Anticommutation bounds for Ising bonds with mixed axes on an edge-capped tetrahedron

With Pauli matrices X, Y, Z on 5 sites, H is the sum of
XᵢXⱼ on i–j = 1–2, 1–4, 2–5, 3–4
ZᵢZⱼ on i–j = 1–3, 1–5, 2–3, 2–4
Bound its lowest eigenvalue E₀.

Bounds, including those on the stars' eigenvalues, are rounded outwards (lower ones down, upper ones up). Percentages come from the printed bounds.

The 8 terms alone give E₀ ≥ −8×1 = −8. If strings P anticommute in pairs, (Σ cP)² = Σ c². Split H into such groups, and add up their minima:
  X₁X₂ + Z₂Z₃ ≥ −√2
  X₁X₄ + Z₂Z₄ ≥ −√2
  X₂X₅ + Z₁Z₅ ≥ −√2
  X₃X₄ + Z₁Z₃ ≥ −√2
So E₀ ≥ −4×√2 ≥ −5.657.

Or split H into stars, each with half of each of one site's bonds. Their lowest eigenvalues are at least −1.415 for {1,2}, −1.119 for {3,4} and −0.708 for {5}, so E₀ ≥ −5.776.

From above, take a stabilizer state with X₁X₂ = X₁X₄ = X₂X₅ = X₃X₄ = −1. The other 4 terms average 0, as each anticommutes with one of these (Z₁Z₃ with X₁X₂, Z₁Z₅ with X₁X₂, Z₂Z₃ with X₁X₂, Z₂Z₄ with X₁X₂). So E₀ ≤ −4×1 = −4.

Diagonalization certifies −4.89848 ≤ E₀ ≤ −4.89847. Relative to that upper bound, the groups are 15% off, the stars 18% and the stabilizer state 18%. A moment bound minimizes ⟨H⟩ requiring only ⟨O†O⟩ ≥ 0, for O in the span of 1 and:
  the 15 single Paulis (30 moments after symmetry): no gain over −8
  the 8 terms, knowing only which anticommute (Lovász): E₀ ≥ −5.657, 15% off
  the terms, with their true products (23 moments): E₀ ≥ −5.657, 15% off
  + all strings on a site or bond (135 moments): E₀ ≥ −5.020, 2.5% off
  + products of touching terms (135 moments): E₀ ≥ −4.89848, <0.001% off
  + products of any two terms (135 moments): E₀ ≥ −4.89848, <0.001% off

Uncertified means of each type of term:
term | Lovász | last relaxation | a ground state
XX | −0.707 | −0.613 | −0.613
ZZ | −0.707 | −0.613 | −0.613